A correlation in the repulsive lattice gas on the Lieb lattice

The infinite Lieb lattice has sites A, B and C in each cell (x,y). The bonds are A–B, A–B(−1,0), A–C, A–C(0,−1) and their translates, where a bare letter means cell 0. Each site holds n = 0 or 1 particles. The Boltzmann weight has a factor (1/3)^(nᵢnⱼ) for each bond and 5^nᵢ for each site. Bound ⟨nᵢnⱼ⟩ on sites A and C(0,−1), averaged over the lattice's symmetries, in any periodic Gibbs state.

Bounds are rounded outwards (lower ones down, upper ones up), and the gaps between them come from the printed numbers.

Averaging over lattice symmetries keeps a state Gibbs. In a Gibbs state any finite set of free sites has Boltzmann probabilities given its boundary (the Dobrushin–Lanford–Ruelle equations), but the boundary's distribution is unknown. So any quantity's average lies between its least and greatest conditional mean, and terms that average to zero by symmetry may be added to it first. The tables give these conditional means, with one boundary state for each distinct row of means, and in each ⟨X⟩ is the wanted average.

Let site 0 = A be free, with the boundary 1 = B, 2 = B(−1,0), 3 = C, 4 = C(0,−1). Take X = (n₀n₁ + n₀n₂ + n₀n₃ + n₀n₄)/4.
boundary | odds 0:1 | X
0000 | 1:5 | 0
0001 | 3:5 | 5/32
0011 | 9:5 | 5/28
0111 | 27:5 | 15/128
1111 | 81:5 | 5/86
X is least at 0000, so ⟨X⟩ ≥ 0. X is greatest at 0011, so ⟨X⟩ ≤ 5/28.

Let sites 0 = B(−1,0) and 1 = A be free, with the boundary 2 = A(−1,0), 3 = B, 4 = C, 5 = C(0,−1). Take X = n₀n₁, Y = n₀, V = (n₃ + n₄ + n₅)/3 and W = n₀n₂. By symmetry ⟨Y⟩ = ⟨V⟩ and ⟨X⟩ = ⟨W⟩.
boundary | odds 00:01:10:11 | X | Y | V | W | X − (7/27)(Y − V) + (1/25)(X − W) | X − (23/45)(Y − V) + (11/68)(X − W)
0000 | 3:15:15:25 | 25/58 | 20/29 | 0 | 0 | 0.269 | 0.148
0001 | 9:15:45:25 | 25/94 | 35/47 | 1/3 | 0 | 0.170 | 0.099
0011 | 27:15:135:25 | 25/202 | 80/101 | 2/3 | 0 | 787/8181 | 0.080
0111 | 81:15:405:25 | 25/526 | 215/263 | 1 | 0 | 0.097 | 0.148
1000 | 9:45:15:25 | 25/94 | 20/47 | 0 | 20/47 | 0.149 | 0.023
1001 | 27:45:45:25 | 25/142 | 35/71 | 1/3 | 35/71 | 0.122 | 0.043
1011 | 81:45:135:25 | 25/286 | 80/143 | 2/3 | 80/143 | 0.0963 | 0.066
1111 | 243:45:405:25 | 25/718 | 215/359 | 1 | 215/359 | 0.116 | 0.1486
X − (7/27)(Y − V) + (1/25)(X − W) is least at 0011, so ⟨X⟩ ≥ 787/8181. X − (23/45)(Y − V) + (11/68)(X − W) is greatest at 1111, so ⟨X⟩ ≤ 0.1486.

Let sites 0 = B(−1,0), 1 = A and 2 = B be free, with the boundary 3 = A(−1,0), 4 = C, 5 = C(0,−1), 6 = A(1,0). Take X = (n₀n₁ + n₁n₂)/2, Y = (n₀ + n₂)/2, V = (n₄ + n₅)/2 and W = (n₀n₃ + n₂n₆)/2. By symmetry ⟨Y⟩ = ⟨V⟩ and ⟨X⟩ = ⟨W⟩.
boundary | X | Y | V | W | X − (5/24)(Y − V) + (2/41)(X − W) | X − (10/33)(Y − V) + (5/43)(X − W)
0000 | 50/161 | 235/322 | 0 | 0 | 0.174 | 0.1255
0001 | 275/992 | 295/496 | 0 | 235/992 | 0.155 | 0.102
0010 | 50/323 | 505/646 | 1/2 | 0 | 0.10366 | 0.087
0011 | 0.148 | 305/464 | 1/2 | 0.272 | 0.109 | 0.086
0110 | 50/809 | 0.813 | 1 | 0 | 0.104 | 0.1257
0111 | 0.0618 | 0.6992 | 1 | 0.2956 | 0.113 | 0.1258
1001 | 175/778 | 355/778 | 0 | 355/778 | 0.119 | 0.060
1011 | 0.129 | 0.528 | 1/2 | 0.528 | 0.104 | 0.074
1111 | 0.0568 | 0.5824 | 1 | 0.5824 | 0.118 | 0.122
X − (5/24)(Y − V) + (2/41)(X − W) is least at 0010, so ⟨X⟩ ≥ 0.1036. X − (10/33)(Y − V) + (5/43)(X − W) is greatest at 0111, so ⟨X⟩ ≤ 0.1258.

Using every such identity gives a linear program for the boundary states' probabilities. Each row below adds one set of free sites, which replaces any that it contains. Gaps are relative to |⟨nᵢnⱼ⟩|, which is 0.111 at the last row's midpoint.
region added | unknowns | ⟨nᵢnⱼ⟩ ≥ | ⟨nᵢnⱼ⟩ ≤ | gap | time
each single site | 9 | 0.079 | 0.121 | 38% | 0.01 s
B(−1,0), A | 12 | 0.1032 | 0.1122 | 8.1% | <0.01 s
B(−1,0), A, B | 9 | 0.1054 | 0.1118 | 5.8% | <0.01 s
C(0,−1), B(−1,0), A | 19 | 0.1079 | 0.1112 | 3.0% | 0.02 s
C(0,−1), B(−1,0), A, B | 12 | 0.1079 | 0.1112 | 3.0% | 0.01 s
C(0,−1), B(−1,0), A, B, C | 6 | 0.1079 | 0.1112 | 3.0% | <0.01 s
C(0,−1), B(−1,0), A, B, C, A(0,1) | 40 | 0.11030 | 0.11089 | 0.53% | 0.05 s
B(−1,0), A, B, C, B(−1,1), A(0,1), B(0,1) | 64 | 0.11050 | 0.11083 | 0.30% | 0.1 s
C(0,−1), B(−1,0), A, B, C, B(−1,1), A(0,1), B(0,1) | 40 | 0.11060 | 0.11081 | 0.19% | 0.1 s
C(0,−1), B(−1,0), A, B, C, B(−1,1), A(0,1), B(0,1), C(0,1) | 24 | 0.11064 | 0.11080 | 0.14% | 0.1 s

In row 9, the range is [0.0890, 0.1830] from one region and its own symmetries alone, [0.1104, 0.1110] with identities between single sites and [0.1105, 0.1109] with those between pairs. With the weight (1/3)^(nᵢnⱼ) changed to w^(nᵢnⱼ), row 9 gives [0.0111, 0.0113] at w = 1/8, [0.0326, 0.0328] at w = 1/5, [0.2616, 0.2619] at w = 1/2 and [0.4281, 0.4282] at w = 2/3.